Proving Temple's hypothesis for ¹A₁, ³A₁ and ³B₂ in LiH₂³⁺ (isosceles triangle with apex angle 90°, R = 1.25 bohr)

Two electrons move in the continuum around fixed nuclei: H(1) and H(2) are each a distance R from Li, at an angle of 90°, where R = 1.25. In atomic units Ĥ = h₁ + h₂ + 1/r₁₂, with h = −∇²/2 − 1/r_H(1) − 3/r_Li − 1/r_H(2). Energies omit the nuclear repulsion, 2·3/1.25 + 1/1.768 ≈ 5.366. The point group is C2v, with H(1) at (0, 0.88, −0.53), Li at (0, 0, 0.35) and H(2) at (0, −0.88, −0.53). In each of the sectors ¹A₁ (totally symmetric), ³A₁ and ³B₂ (transforming like y), the levels are E₀ ≤ E₁ ≤ …, with each multiplet counted once. How much repulsion must a bound on E₁ keep for Temple's inequality to bound E₀?

Bounds are rounded outwards (lower ones and ρ down, upper ones up). Gaps and widths come from the printed numbers, and the gaps are rounded up.

For a normalized ψ of K symmetrized correlated Gaussians, λ = ⟨Ĥ⟩ is an upper bound and r = (Ĥ − λ)ψ is the residual. If λ < ρ ≤ E₁, then (Ĥ − E₀)(Ĥ − ρ) ≥ 0, which gives Temple's E₀ ≥ λ − ‖r‖²/(ρ − λ). Even with half its kinetic energy, h is certified to stay above −11.1. So with T the electrons' kinetic energy and any s > 0, Ĥ + c ≥ (T + s)/2 for c = 22.2 + s/2. Dividing the product by Ĥ + c discounts the residual's short wavelengths, and gives the weighted bound E₀ ≥ λ − μ(ρ + c)/(ρ − λ) for a certified μ ≥ 2⟨r|(T + s)⁻¹|r⟩. Both norms are rounded up far enough to cover the rounding of λ.

The states of h below −0.97 are counted by the eigenvalues above 1 of its Birman–Schwinger kernel. Expanding that in 1518 Sturmians, with a bound on the rest, shows that eigenvalue number 15 is at most 0.921, so there are only 14: 7×a₁ + 3×b₂ + 3×b₁ + a₂. Gaussian orbitals |i⟩ approximate those, and 4×b₂ + 7×a₁ + 3×b₁ + a₂ more, marked °, allow for correlation. Bounds on their residuals prove h ≥ Σ eᵢ|i⟩⟨i| − 0.97(1 − P), where P projects on all 29. These are the main ones used below, with their radius about the centre of charge, their mean inverse distance from each kind of centre (which shows where they sit) and their e:

orbital | √⟨r²⟩ | ⟨1/r_H(1)⟩ | ⟨1/r_Li⟩ | e
1a₁ | 0.655 | 0.83 | 2.98 | −6.123
2a₁ | 1.28 | 1.04 | 1.02 | −2.937
1b₂ | 1.35 | 1.01 | 0.89 | −2.779
3a₁ | 1.9 | 0.52 | 0.88 | −2.085
2b₂ | 2.1 | 0.63 | 0.62 | −1.493
4a₁ | 2.3 | 0.58 | 0.52 | −1.431
5a₁ | 2.5 | 0.51 | 0.54 | −1.334
6a₁ | 2.8 | 0.45 | 0.49 | −1.287
3b₂ | 3.0 | 0.45 | 0.45 | −1.254
7a₁ | 3.7 | 0.31 | 0.43 | −1.052
4b₂° | 2.1 | 0.77 | 0.79 | −0.630
8a₁° | 2.5 | 0.62 | 0.77 | −0.599
10a₁° | 2.7 | 0.56 | 0.72 | −0.468
5b₂° | 2.3 | 1.07 | 0.71 | −0.392
11a₁° | 2.5 | 0.63 | 0.78 | −0.336
6b₂° | 1.4 | 0.77 | 1.14 | −0.204
13a₁° | 1.2 | 1.26 | 1.67 | 1.775
14a₁° | 1.1 | 0.79 | 3.96 | 3.326

Without repulsion a configuration has its bare energy, the sum of its e. A state with an electron outside P is only known to lie above −6.123 − 0.97 = −7.093, a ceiling on every bound from these orbitals. Bazley's projection restores part of the repulsion: by Cauchy–Schwarz, 1/r₁₂ is at least the operator that is (Q r₁₂ Q)⁻¹ on a set Q of configurations and 0 elsewhere, so that replacement lowers every level. A bound is set either by an eigenvalue of the matrix inside Q or by something left outside. Q starts from the lowest two configurations. Each later step adds the lowest one outside if that holds the bound down, and otherwise the one that gains most at that step. The first few give a certificate: with their bare energies D on a diagonal and a rounded matrix M ≥ Q r₁₂ Q, completing squares in D + M⁻¹ − x leaves as many negative ones as there are eigenvalues below x. That is done with the exact M⁻¹ and shown rounded, without terms under 0.0005, and rounding M and x can leave it a little below the table's row for the same configurations. The conclusions use each table's last row, and not these short certificates. Each table also shows how far below λ the two bounds on E₀ fall with that ρ, rounded up.

¹A₁ has 14·15/2 (a₁⊗a₁) + 7·8/2 (b₂⊗b₂) + 6·7/2 (b₁⊗b₁) + 2·3/2 (a₂⊗a₂) = 157 configurations. With K = 128 (25 s), λ = −10.5368740, ‖r‖² = 0.404, s = 5, c = 24.7 and μ = 4.36×10⁻⁶.

added to Q | its bare energy | ρ set by | ρ | ρ − λ | Temple gap | weighted gap
nothing |  | 1a₁ 2a₁ | −9.060 | 1.4768740 | 0.274 | 0.0000462
(1a₁)² | −6.123 − 6.123 = −12.246 | 1a₁ 2a₁ | −9.060 | 1.4768740 | 0.274 | 0.0000462
1a₁ 2a₁ | −6.123 − 2.937 = −9.060 | Q's matrix | −8.291 | 2.2458740 | 0.180 | 0.0000319
1a₁ 5a₁ | −6.123 − 1.334 = −7.457 | Q's matrix | −8.279 | 2.2578740 | 0.179 | 0.0000318
1a₁ 8a₁° | −6.123 − 0.599 = −6.722 | Q's matrix | −8.265 | 2.2718740 | 0.178 | 0.0000316
1a₁ 13a₁° | −6.123 + 1.775 = −4.348 | Q's matrix | −8.250 | 2.2868740 | 0.177 | 0.0000314
1a₁ 6a₁ | −6.123 − 1.287 = −7.410 | Q's matrix | −8.237 | 2.2998740 | 0.176 | 0.0000313
all 157 |  | Q's matrix | −8.163 | 2.3738740 | 0.171 | 0.0000304

Dropping the repulsion already gives ρ > λ. For the first three, with x = −8.281:

rows of M | rows of M⁻¹, to four decimals | diagonal of D + M⁻¹ − x
0.735  −0.173  −0.037 | 1.4064  0.1861  0.0409 | −2.5586
−0.173  1.363  −0.254 | 0.1861  0.7729  0.0837 | −0.0061
−0.037  −0.254  2.427 | 0.0409  0.0837  0.4214 | 1.2454

The quadratic form is about −2.559(v₁ − 0.073v₂ − 0.016v₃)² + 1.246(v₃ + 0.070v₂)² + 0.0014v₂². Outside Q nothing is below 1a₁ 3a₁ at −8.208, so E₁ ≥ −8.281, against the table's −8.279.

³A₁ has 14·13/2 (a₁⊗a₁) + 7·6/2 (b₂⊗b₂) + 6·5/2 (b₁⊗b₁) + 2·1/2 (a₂⊗a₂) = 128 configurations. With K = 256 (86 s), λ = −8.3125301, ‖r‖² = 0.245, s = 5, c = 24.7 and μ = 4.00×10⁻⁶.

added to Q | its bare energy | ρ set by | ρ | ρ − λ | Temple gap | weighted gap
nothing |  | 1a₁ 3a₁ | −8.208 | 0.1045301 | 2.35 | 0.0006311
1a₁ 2a₁ | −6.123 − 2.937 = −9.060 | 1a₁ 3a₁ | −8.208 | 0.1045301 | 2.35 | 0.0006311
1a₁ 3a₁ | −6.123 − 2.085 = −8.208 | Q's matrix | −7.624 | 0.6885301 | 0.356 | 0.0000993
1a₁ 7a₁ | −6.123 − 1.052 = −7.175 | Q's matrix | −7.610 | 0.7025301 | 0.349 | 0.0000974
1a₁ 11a₁° | −6.123 − 0.336 = −6.459 | Q's matrix | −7.602 | 0.7105301 | 0.345 | 0.0000963
1a₁ 10a₁° | −6.123 − 0.468 = −6.591 | Q's matrix | −7.596 | 0.7165301 | 0.342 | 0.0000955
1a₁ 14a₁° | −6.123 + 3.326 = −2.797 | Q's matrix | −7.591 | 0.7215301 | 0.340 | 0.0000949
all 128 |  | Q's matrix | −7.568 | 0.7445301 | 0.330 | 0.0000921

Dropping the repulsion already gives ρ > λ. For the first three, with x = −7.611:

rows of M | rows of M⁻¹, to four decimals | diagonal of D + M⁻¹ − x
1.488  −0.094  −0.014 | 0.6746  0.0391  0.0082 | −0.7744
−0.094  1.723  −0.473 | 0.0391  0.6056  0.0842 | 0.0086
−0.014  −0.473  3.407 | 0.0082  0.0842  0.3052 | 0.7412

The quadratic form is about −0.774(v₁ − 0.050v₂ − 0.011v₃)² + 0.741(v₃ + 0.114v₂)² + 0.0009v₂². Outside Q nothing is below 1a₁ 4a₁ at −7.554, so E₁ ≥ −7.611, against the table's −7.610.

³B₂ has 14·7 (a₁⊗b₂) + 6·2 (b₁⊗a₂) = 110 configurations. With K = 256 (88 s), λ = −8.1466608, ‖r‖² = 0.233, s = 5, c = 24.7 and μ = 3.39×10⁻⁶.

added to Q | its bare energy | ρ set by | ρ | ρ − λ | Temple gap | weighted gap
nothing |  | 1a₁ 2b₂ | −7.616 | 0.5306608 | 0.440 | 0.0001092
1a₁ 1b₂ | −6.123 − 2.779 = −8.902 | 1a₁ 2b₂ | −7.616 | 0.5306608 | 0.440 | 0.0001092
1a₁ 2b₂ | −6.123 − 1.493 = −7.616 | 1a₁ 3b₂ | −7.377 | 0.7696608 | 0.303 | 0.0000763
1a₁ 3b₂ | −6.123 − 1.254 = −7.377 | Q's matrix | −7.120 | 1.0266608 | 0.227 | 0.0000581
1a₁ 4b₂° | −6.123 − 0.630 = −6.753 | Q's matrix | −7.103 | 1.0436608 | 0.224 | 0.0000572
1a₁ 6b₂° | −6.123 − 0.204 = −6.327 | Q's matrix | −7.099 | 1.0476608 | 0.223 | 0.0000570
1a₁ 5b₂° | −6.123 − 0.392 = −6.515 | Q's matrix | −7.096 | 1.0506608 | 0.222 | 0.0000569
all 110 |  | ceiling | −7.093 | 1.0536608 | 0.222 | 0.0000567

Dropping the repulsion already gives ρ > λ. For the first three, with x = −7.12:

rows of M | rows of M⁻¹, to four decimals | diagonal of D + M⁻¹ − x
1.478  −0.118  −0.334 | 0.6976  0.0393  0.0793 | −1.0844
−0.118  2.029  0.032 | 0.0393  0.4952  −0.0009 | −0.0008
−0.334  0.032  2.924 | 0.0793  −0.0009  0.3511 | 0.0941

The quadratic form is about −1.084(v₁ − 0.036v₂ − 0.073v₃)² + 0.0999(v₃ + 0.019v₂)² + 0.0005v₂². Outside Q nothing is below the ceiling at −7.093, so E₁ ≥ −7.12.

Below, E₀ is enclosed by λ and the smallest gap. Separate Ritz calculations bound E₁ from above. The width of E₀'s enclosure is given relative to the ionization energy (the ion's ground energy, from a separate trial function, less this level's upper bound: −6.122 + 10.536 = 4.414 for ¹A₁, −6.122 + 8.312 = 2.190 for ³A₁, −6.122 + 8.146 = 2.024 for ³B₂).

sector | leading configurations of E₀ → E₁ (uncertified) | E₀ | width | E₁ | E₁ − E₀
¹A₁ | (1a₁)² (96%) → 1a₁ 2a₁ (93%) | [−10.5369044, −10.5368740] | 0.00069% | [−8.163, −8.113] | [2.373, 2.424]
³A₁ | 1a₁ 2a₁ (98%) → 1a₁ 3a₁ (95%) | [−8.3126222, −8.3125301] | 0.0042% | [−7.568, −7.560] | [0.744, 0.753]
³B₂ | 1a₁ 1b₂ (98%) → not identified | [−8.1467175, −8.1466608] | 0.0028% | [−7.093, −7.051] | [1.053, 1.096]

The second Ritz value of ψ's Gaussians, −8.092 in ¹A₁ and −7.558 in ³A₁, is above E₁ and would be a false ρ. The lowest triplet is ³A₁, as the same methods give ³B₂ ≥ −8.1467175, ³B₁ ≥ −7.740 and at least −7.093 in every other sector.